A conformal image of the disc, of degree 8

The region is the image of |z| < 1 under f = z + z⁴/16 + z⁶/24 + z⁷/56 + z⁸/32. Bound the lowest eigenvalue λ of the continuum −∇² with a hard wall.

Bounds are rounded outwards (lower ones down, upper ones up). Gaps and percentages come from the printed bounds.

Here f′ = 1 + z³/4 + z⁵/4 + z⁶/8 + z⁷/4, and 1/4 + 1/4 + 1/8 + 1/4 ≤ 1, so Re f′ > 0 and f is one-to-one. Pulled back to the disc, with z = r exp(iθ), the problem is −∇²ψ = λ|f′|²ψ. The area is π(1 + 1/64 + 1/96 + 1/448 + 1/128) ≤ 1.03609π, so with j = 2.4048255…, Faber–Krahn gives λ ≥ j²/1.03609 ≥ 5.581. The trial state 1 − r² gives λ ≤ 1/(1/6 + 1/1920 + 1/5376 + 1/32256 + 1/11520) ≤ 5.971. The torsion function solves −∇²w₁ = |f′|² term by term:

source | term of w₁ | ∫source×w₁/π
1 | (1 − r²)/4 | 0.12644
r⁶/16 | (1 − r⁸)/1024 | 0.00080
r¹⁰/16 | (1 − r¹²)/2304 | 0.00038
r¹²/64 | (1 − r¹⁴)/12544 | 0.00007
r¹⁴/16 | (1 − r¹⁶)/4096 | 0.00022
r¹¹/16 × cos θ | (r − r¹³)/2688 × cos θ | 1×10⁻⁶
r¹³/16 × cos θ | (r − r¹⁵)/3584 × cos θ | 1×10⁻⁶
r⁸/8 × cos 2θ | (r² − r¹⁰)/768 × cos 2θ | 0.00001
r¹²/8 × cos 2θ | (r² − r¹⁴)/1536 × cos 2θ | 0.00001
r³/2 × cos 3θ | (r³ − r⁵)/32 × cos 3θ | 0.00041
r⁹/16 × cos 3θ | (r³ − r¹¹)/1792 × cos 3θ | 0.00002
r¹⁰/8 × cos 4θ | (r⁴ − r¹²)/1024 × cos 4θ | 3×10⁻⁶
r⁵/2 × cos 5θ | (r⁵ − r⁷)/48 × cos 5θ | 1/8064
r⁶/4 × cos 6θ | (r⁶ − r⁸)/112 × cos 6θ | 0.00002
r⁷/2 × cos 7θ | (r⁷ − r⁹)/64 × cos 7θ | 0.00005

The last column adds up to m₁ ≤ 0.12856. The disc with the same torsional rigidity πm₁ has a lower level (Kohler-Jobin), so λ ≥ j²/√(8m₁) ≥ 5.7025. Iterate −∇²wₙ₊₁ = |f′|²wₙ exactly, with mₙ = ∫|f′|²wₙ/π and m₀ = area/π. Then wₙ has the energy m₂ₙ₋₁/m₂ₙ, an upper bound, and the variance m₂ₙ₋₂/m₂ₙ − (m₂ₙ₋₁/m₂ₙ)². From below, Payne–Rayner's (∫ψ)² ≥ (4π/λ)∫ψ² gives λ²ⁿ⁺¹ ≥ 4/m₂ₙ, and Temple can use λ₂ ≥ 11.1, twice Faber–Krahn's bound (Krahn–Szegő).

n | m₂ₙ₋₁ | m₂ₙ | variance | Payne–Rayner | Temple | upper | Temple's gap/upper | time so far
1 | 0.128554 | 0.0214631 | 12.4 | 5.7120 | 3.563 | 5.990 | 41% | 5 ms
2 | 0.00370306 | 0.000642386 | 0.182 | 5.7392 | 5.730 | 5.765 | 0.61% | 40 ms
3 | 0.000111550 | 1.93744×10⁻⁵ | 0.0065 | 5.7446 | 5.7563 | 5.7576 | 0.023% | 0.1 s

The best mixtures of the first two, three and four iterates put λ in [5.742, 5.759], [5.757277, 5.757323] and [5.757320, 5.757321]. Against the last upper bound, Faber–Krahn is 3.1% too low, and Kohler-Jobin 0.95%.